A strict-correlation bound on the ground state of three electrons hopping on 11 sites of a simple cubic lattice

A finite lattice model has three spin-½ electrons, at most two per site. The sites are A (2,0,0), B (0,1,0), C (1,1,0), D (2,1,0), E (3,1,0), F (1,2,0), G (2,2,0), H (0,1,1), J (1,1,1), K (2,1,1), L (1,2,1). The Coulomb pair energy 60/r is rounded to w = 60, 42, 35, 30, 27, 24, 20, 19 at squared distances r² = 1, 2, 3, 4, 5, 6, 9, 10. A pair on one site has w = 180. A trap 18r² around C gives the rounded site energies v = A 36, B 18, C 0, D 18, E 72, F 18, G 36, H 36, J 18, K 36, L 36. With n_i counting the particles on site i, the Hamiltonian is Ĥ = T + Σ v_i n_i + W, where W is the total repulsion and T hops with amplitude −t = −15 along the bonds AD, BC, BH, CD, CF, CJ, DE, DG, DK, FG, FL, HJ, JK, JL. E₀ is its lowest eigenvalue.

Bounds are rounded outwards (lower ones down, upper ones up). Gaps come from the printed numbers.

The pair energies are
    A   B   C   D   E   F   G   H   J   K   L
A 180  27  42  60  42  27  30  24  35  42  24
B     180  60  30  20  42  27  60  42  27  35
C         180  60  30  60  42  42  60  42  42
D             180  60  42  60  27  42  60  35
E                 180  27  42  19  27  42  24
F                     180  60  35  42  35  60
G                         180  24  35  42  42
H                             180  60  30  42
J                                 180  60  60
K                                     180  42
L                                         180

Upper bounds. Without hopping, a best configuration (list of occupied sites) is ABF, with repulsion 27 + 27 + 42 = 96 and site energy 72, so E₀ ≤ 168. A trial vector from diagonalizing 605 states of least |S_z| gives E₀ ≤ 88.35, with ⟨n⟩ = A 0.19, B 0.51, C 0.37, D 0.53, E 0.04, F 0.32, G 0.17, H 0.29, J 0.31, K 0.12, L 0.15. Gaps are relative to the 79.65 that hopping gains.

Lower bounds. For any potential u, Ĥ = (T + Σ (v_i + u_i) n_i) + (W − Σ u_i n_i). The first part describes free fermions, and is at least the sum of its lowest filled levels, which are rounded down here. The second is classical, and is at least its minimum over the 275 configurations.
1. Take u = 0. The filled levels sum to −2·29.01 + 0.86 = −57.16. The classical minimum is 78, at AGH. So E₀ ≥ 20.84 (gap 85%).
2. Take u = −v, which leaves bare hopping. The filled levels sum to −2·44.70 − 25.55 = −114.95. The classical minimum is 96 + 72 = 168, at ABF (tied with BDF and BDJ). So E₀ ≥ 53.05 (gap 44%).
3. Take the mean field of the trial occupations, Σ_{j≠i} w_ij ⟨n_j⟩ + 90⟨n_i⟩, rounded and shifted: u = (17, 44, 70, 53, 0, 44, 29, 33, 52, 31, 30). The filled levels sum to 2·22.75 + 40.33 = 85.83. The classical minimum is 114 − 149 = −35, at BDJ. So E₀ ≥ 50.83 (gap 47%).
4. Maximize over u, which is Kohn–Sham theory with the strictly correlated functional, and round: u = (12, 20.5, 52.5, 33.5, 0, 32, 17, 10.5, 32, 23, 15.5). The filled levels sum to 2·6.03 + 23.79 = 35.85. The classical minimum is 108 − 80 = 28, at ACL (tied with AFJ, BDF, BDJ, CEH, CEL, CGH, CHK and DFH). So E₀ ≥ 63.85 (gap 31%).

Before u is rounded, mixtures of the free ground states and of the classical minima share one density, A 0.13, B 0.47, C 0.44, D 0.51, E 0.04, F 0.23, G 0.21, H 0.37, J 0.38, K 0.11, L 0.11 (uncertified). The determinant of the filled levels is itself a trial state, with energy at most 111.8. The gap of 24.50 has two sources: the trial vector lies 10.62 above step 4's sum of levels and 13.88 above its classical minimum. Eight of the vector's likeliest configurations are
configuration | repulsion W | Σu | W − Σu above its minimum | probability
BDJ | 30 + 42 + 42 = 114 | 86 | 0 | 0.069
BDF | 30 + 42 + 42 = 114 | 86 | 0 | 0.067
DFH | 42 + 27 + 35 = 104 | 76 | 0 | 0.047
BCD | 60 + 30 + 60 = 150 | 106.5 | 15.5 | 0.043
CDH | 60 + 42 + 27 = 129 | 96.5 | 4.5 | 0.042
BDL | 30 + 35 + 35 = 100 | 69.5 | 2.5 | 0.042
CDJ | 60 + 60 + 42 = 162 | 118 | 16 | 0.028
DFJ | 42 + 42 + 42 = 126 | 97.5 | 0.5 | 0.027

Changing the hopping, with u optimized anew and each gap relative to that hopping's gain:
t | E₀ ≥, with u = 0 | E₀ ≥, best u | E₀ ≤ | gap
1 | 95.4 | 164.33 | 166.35 | 122%
3 | 90.9 | 151.53 | 159.66 | 97%
10 | 54.5 | 100.89 | 120.97 | 43%
15 | 20.8 | 63.85 | 88.35 | 31%
30 | −88.7 | −48.88 | −17.11 | 17%
100 | −620.5 | −582.07 | −541.94 | 5.7%